A one-dimensional cluster ABC with contact forces

The real line holds one particle A of mass 3, one particle B of mass 1 and one particle C of mass 3. H = Σpᵢ²/2mᵢ + Σgᵢⱼδ(xᵢ − xⱼ) over three pairs (ħ = 1), where g(AB) = −1, g(AC) = 0 and g(BC) = −2. Is ABC stable, and where is the bottom E of its spectrum?

Decimal bounds, including those on the margin of stability, are rounded outwards (lower ones down, upper ones up). Percentages come from the printed bounds.

A pair of reduced mass μ has the cusp exp(−κ|x|), with κ = −μg: κ(AB) = 1 × 3/4 = 3/4, κ(AC) = 0 × 3/2 = 0 and κ(BC) = 2 × 3/4 = 3/2. So AB is bound at −½ × 3/4 × 1 = −3/8 and BC is bound at −½ × 3/2 × 2 = −3/2.

Hall–Post: the internal kinetic energy is the sum of the pairs' relative ones with weights (mᵢ + mⱼ)/7, and each weight divides that pair's energy. That gives E ≥ −(3/8)/(4/7) − (3/2)/(4/7) = −105/32 ≥ −3.2813.

Barta: E is at least the least Hψ/ψ of any positive ψ. The product ψ of the three cusps cancels every δ, and decays in each gap at the rate a = Σκ of the pairs spanning it. With vᵢ = −∂ᵢ ln ψ/mᵢ, the three orderings up to reflection have
ordering | a | v | Hψ/ψ = −Σ½mv² | probability
ABC | 3/4, 3/2 | −1/4, −3/4, 1/2 | −3/32 − 9/32 − 3/8 = −3/4 | 1/2
ACB | 3/4, 9/4 | −1/4, −1/2, 9/4 | −3/32 − 3/8 − 81/32 = −3 | 1/3
BAC | 9/4, 3/2 | −9/4, 1/4, 1/2 | −81/32 − 3/32 − 3/8 = −3 | 1/6
The least value, in ACB and BAC, proves E ≥ −3. The probabilities go as 1/Πa, and averaging gives E ≤ −15/8 = −1.8750.

The v need not be a gradient. Squaring ∂ᵢ + mᵢvᵢ proves E ≥ −max Σ½mv² whenever the separation speeds of two neighbours, before and after their exchange, add up to at least −2g: 2 for AB, 0 for AC and 4 for BC. The optimum rounds to this, with v reversed and negated in mirror images.
ordering | v | Σ½mv²
ABC | −0.63, −0.81, 0.9 | 2.1384
ACB | −0.26, −0.37, 1.92 | 2.14995
BAC | −1.92, 0.26, 0.37 | 2.14995
In ACB, for instance, AC has −0.11 + 0.11 = 0 with CAB and CB has 2.29 + 1.71 = 4 with ABC. Hence E ≥ −2.14995.

For an upper bound, let the rate in a gap depend freely on the two groups that it separates: a = 1.2 for A–BC, 2 for B–AC and 2 for C–AB.
ordering | probability | v | Σ½mv² | contacts Σga
ABC | 0.3846 | −0.4, −0.8, 2/3 | 1.227 | −1.2 − 4 = −5.2
ACB | 0.3846 | −0.4, −4/15, 2 | 2.347 | −4
BAC | 0.2308 | −2, 0, 2/3 | 2.667 | −2
The unrounded entries give E ≤ −2.0102, and sums of 3, 8 and 24 such functions give −2.0284, −2.0446 and −2.0480 (0.74 s).

Against E ≤ −2.0480, relative gaps are 60% for Hall–Post, 46% for Barta and 4.8% for the unrounded v, whose bound is −2.1466 (9 ms). Uncertified, the optimum's multipliers (and the trial state) give probability 0.415 (0.390) to ACB, 0.294 (0.366) to ABC and 0.291 (0.244) to BAC, while ⟨δ⟩ is 1.11 (0.97) for AB, 0.65 (0.83) for AC and 1.59 (1.56) for BC.

Thresholds are −3/2 for A + BC, −3/8 for C + AB and 0 for B + AC. So ABC is stable, by at least 0.5480 and at most 0.6466, against A + BC.